Onsager's bound for 200 ions in a round harmonic trap

200 classical point ions move in three dimensions, each of charge q = 1. A pair at distance r has the energy qq′/r, and the trap gives each particle ρ²/2, where ρ is its distance from the centre. A charge 30 of the same sign is fixed at the centre. Enclose the lowest energy E₀.

Bounds are rounded outwards (lower ones down, upper ones up). Gaps come from the printed bounds.

Onsager's idea is to smear each charge over a ball of radius a. By Newton's theorem that can only lower the repulsions, and it adds the self-energy 3q²/(5a). The result is a charged fluid, whose energy is convex in its density, so it can't lie below the fluid's equilibrium.

The fluid. A layer that encloses the charge y balances at ρ³ = y, and adds (3/2)(y²)^(1/3) per unit charge, whose integral is 0.9(y⁵)^(1/3). Here y runs from 30 to 230, so ρ runs from 3.1072 to 6.1269 and the energy is 7509.936.

Smearing also raises a particle's trap energy by (3/10)qa². The two costs are least at a³ = q, when the ball has the fluid's density, and then total 0.9q²/a. So a = 1, and with the unrounded a each particle costs 0.9. Subtracting 180.000 gives E₀ ≥ 7329.93.

The best of 123 numerical descents gives 7329.93 ≤ E₀ ≤ 7332.10. Its particles lie at these ρ:
fluid | crystal | 2a | median distance to the nearest particle
3.11–6.13 | 68 at 3.87–3.96, 132 at 5.35–5.45 | 2.00 | 1.66

Overlapping balls account for 17.9% of the gap (uncertified, from unrounded values): 754 pairs within 2.00, the closest at 1.56. The rest is the smeared crystal's energy above the fluid's. Relative to the correlation energy, 177.8, by which the crystal undercuts the 7509.936 of the fluid, the gap is 1.2%. Other shapes, each at its best size, do no better:
smearing | lower bound | gap
hollow spheres | 7320.9 | 6.3%
Gaussian clouds | 7323.83 | 4.7%

By the virial theorem the trap holds a third of E₀, so in any ground state its energy is between 2443.31 and 2444.04, and the root-mean-square ρ between 4.9429 and 4.9438.